Which solvable potential comes closest to a Coulomb-plus-two-thirds-power potential for strangeonium?

In the continuum in three dimensions, H = −2∇² + V(r), in GeV and GeV⁻¹, for two quarks of mass 0.5, with V(r) = −0.4/r + 0.4r^(2/3). With n radial nodes, bound the levels (n = 0, ℓ = 0), (n = 0, ℓ = 2), (n = 1, ℓ = 1) and (n = 2, ℓ = 0) by pointwise comparison with solvable potentials. Errors, in brackets, are relative to the kinetic energy.

Bounds are rounded outwards (lower ones down, upper ones up). Errors and the gap come from the printed numbers.

Let U be V plus the centrifugal term. If U − W ≥ c everywhere, min–max puts each level above c plus W's level, and U − W ≤ c puts it below. Each c is proved in interval arithmetic, for rounded parameters. Only some of the forms tried are listed. On each side the last is the best, leaving aside any that barely improves on a simpler one. Errors are measured from the middle of the node count's interval.

For n = 0, ℓ = 0, U = −0.4/r + 0.4r^(2/3), and a validated node count gives 1.0525 < E < 1.0526, with a kinetic energy near 0.367.
- The Coulomb form, W = 2[s(s − 1)/r² − b/r], has the level 2[−b²/(2n + 2s)²]. With s = 1 and b = 0.811: W = −1.622/r and U − W ≥ 1.2256, tightest at r ≈ 2.5. Adding 2[−(0.811/2)²] ≈ −0.3289 gives E ≥ 0.896 (43%).
- The Pöschl–Teller form, W = 2[α²s(s − 1)/sinh²(αr) − α²b(b + 1) sech²(αr)], has the level 2[−α²(b − s − 2n)²] if b > s + 2n. With α = 0.27, s = 0.85 and b = 2.41: W = −0.0185895/sinh²(0.27r) − 1.19819898 sech²(0.27r) and U − W ≥ 1.3629, tightest at r ≈ 1.0 and 4.1. Adding 2[−(0.27·1.56)²] ≈ −0.3548 gives E ≥ 1.008 (12%).
- From below, the search found no gain from moving s away from 1 in the Coulomb form.
- The oscillator form, W = 2[s(s − 1)/r² + b²r²], has the level 2[b(4n + 2s + 1)]. With s = 1 and b = 0.122: W = 0.029768r² and U − W ≤ 0.4432, tightest at r ≈ 3.5. Adding 2[0.122·3] ≈ 0.7320 gives E ≤ 1.176 (34%).
- The trigonometric Rosen–Morse form, W = 2[s(s − 1)α²/sin²(αr) − bα cot(αr)], has the level 2[−b²/(2n + 2s)² + α²(n + s)²] inside a wall at π/α. With α = 0.33, s = 1.25 and b = 0.835: W = 0.0680625/sin²(0.33r) − 0.5511 cot(0.33r) and U − W ≤ 0.9803, tightest at r ≈ 1.3 and 4.6. Adding 2[0.4125² − (0.835/2.5)²] ≈ 0.1172 gives E ≤ 1.098 (12%).
- From above, the search found no gain from moving s away from 1 in the oscillator form.
The gap is 25%. This is how far the two best curves lie from U:
r | 0.77 | 1.7 | 3 | 4.8 | 6.9
probability inside r | 2% | 16% | 49% | 85% | 98%
Pöschl–Teller, below | 0.0255 | 0.0313 | 0.0197 | 0.0091 | 0.1408
trigonometric Rosen–Morse, above | 0.1189 | 0.0092 | 0.0173 | 0.0008 | 0.1762

For n = 0, ℓ = 2, U = −0.4/r + 0.4r^(2/3) + 12/r², and a validated node count gives 1.84792 < E < 1.84793, with a kinetic energy near 0.503.
- Coulomb, with s = 3 and b = 2.96: W = 12/r² − 5.92/r and U − W ≥ 2.2402, tightest at r ≈ 6.2. Adding 2[−(2.96/6)²] ≈ −0.4868 gives E ≥ 1.753 (19%).
- Pöschl–Teller, with α = 0.098, s = 2.71 and b = 9.1: W = 0.0890117928/sinh²(0.098r) − 1.76540728 sech²(0.098r) and U − W ≥ 2.62668, tightest at r ≈ 4.2 and 8.4. Adding 2[−(0.098·6.39)²] ≈ −0.78430 gives E ≥ 1.8423 (1.1%).
- Oscillator, with s = 3 and b = 0.0733: W = 12/r² + 0.01074578r² and U − W ≤ 0.8802, tightest at r ≈ 6.9. Adding 2[0.0733·7] ≈ 1.0262 gives E ≤ 1.907 (12%).
- Trigonometric Rosen–Morse, with α = 0.14, s = 3.77 and b = 3.29: W = 0.40936168/sin²(0.14r) − 0.9212 cot(0.14r) and U − W ≤ 1.67892, tightest at r ≈ 4.4 and 8.7. Adding 2[0.5278² − (3.29/7.54)²] ≈ 0.17636 gives E ≤ 1.8553 (1.5%).

For n = 1, ℓ = 1, U = −0.4/r + 0.4r^(2/3) + 4/r², and a validated node count gives 2.0358 < E < 2.0359, with a kinetic energy near 0.552.
- Coulomb, with s = 2 and b = 2.94: W = 4/r² − 5.88/r and U − W ≥ 2.2337, tightest at r ≈ 6.1. Adding 2[−(2.94/6)²] ≈ −0.4802 gives E ≥ 1.753 (51%).
- Pöschl–Teller, with α = 0.1, s = 1.73 and b = 9.41: W = 0.025258/sinh²(0.1r) − 1.959162 sech²(0.1r) and U − W ≥ 2.6609, tightest at r ≈ 2.7 and 10. Adding 2[−(0.1·5.68)²] ≈ −0.6452 gives E ≥ 2.015 (3.8%).
- Oscillator, with s = 2 and b = 0.064: W = 4/r² + 0.008192r² and U − W ≤ 1.0273, tightest at r ≈ 8.4. Adding 2[0.064·9] ≈ 1.1520 gives E ≤ 2.180 (26%).
- Trigonometric Rosen–Morse, with α = 0.15, s = 2.74 and b = 2.72: W = 0.214542/sin²(0.15r) − 0.816 cot(0.15r) and U − W ≤ 1.6992, tightest at r ≈ 2.9 and 10. Adding 2[0.561² − (2.72/7.48)²] ≈ 0.3650 gives E ≤ 2.065 (5.3%).

For n = 2, ℓ = 0, U = −0.4/r + 0.4r^(2/3), and a validated node count gives 2.2184 < E < 2.2185, with a kinetic energy near 0.602.
- Pöschl–Teller, with α = 0.12, s = 0.8 and b = 8.26: W = −0.004608/sinh²(0.12r) − 2.20284288 sech²(0.12r) and U − W ≥ 2.4889, tightest at r ≈ 1.0 and 10. Adding 2[−(0.12·3.46)²] ≈ −0.3448 gives E ≥ 2.144 (12%).
- Oscillator, with s = 1 and b = 0.057: W = 0.006498r² and U − W ≤ 1.167, tightest at r ≈ 9.9. Adding 2[0.057·11] ≈ 1.2540 gives E ≤ 2.421 (34%).
- Trigonometric Rosen–Morse, with α = 0.16, s = 1.74 and b = 2.03: W = 0.06592512/sin²(0.16r) − 0.6496 cot(0.16r) and U − W ≤ 1.7533, tightest at r ≈ 1.6 and 12. Adding 2[0.5984² − (2.03/7.48)²] ≈ 0.5689 gives E ≤ 2.323 (17%).

By these comparisons, the step from (n = 0, ℓ = 2) up to (n = 1, ℓ = 1) is between 0.159 and 0.223, which proves their order.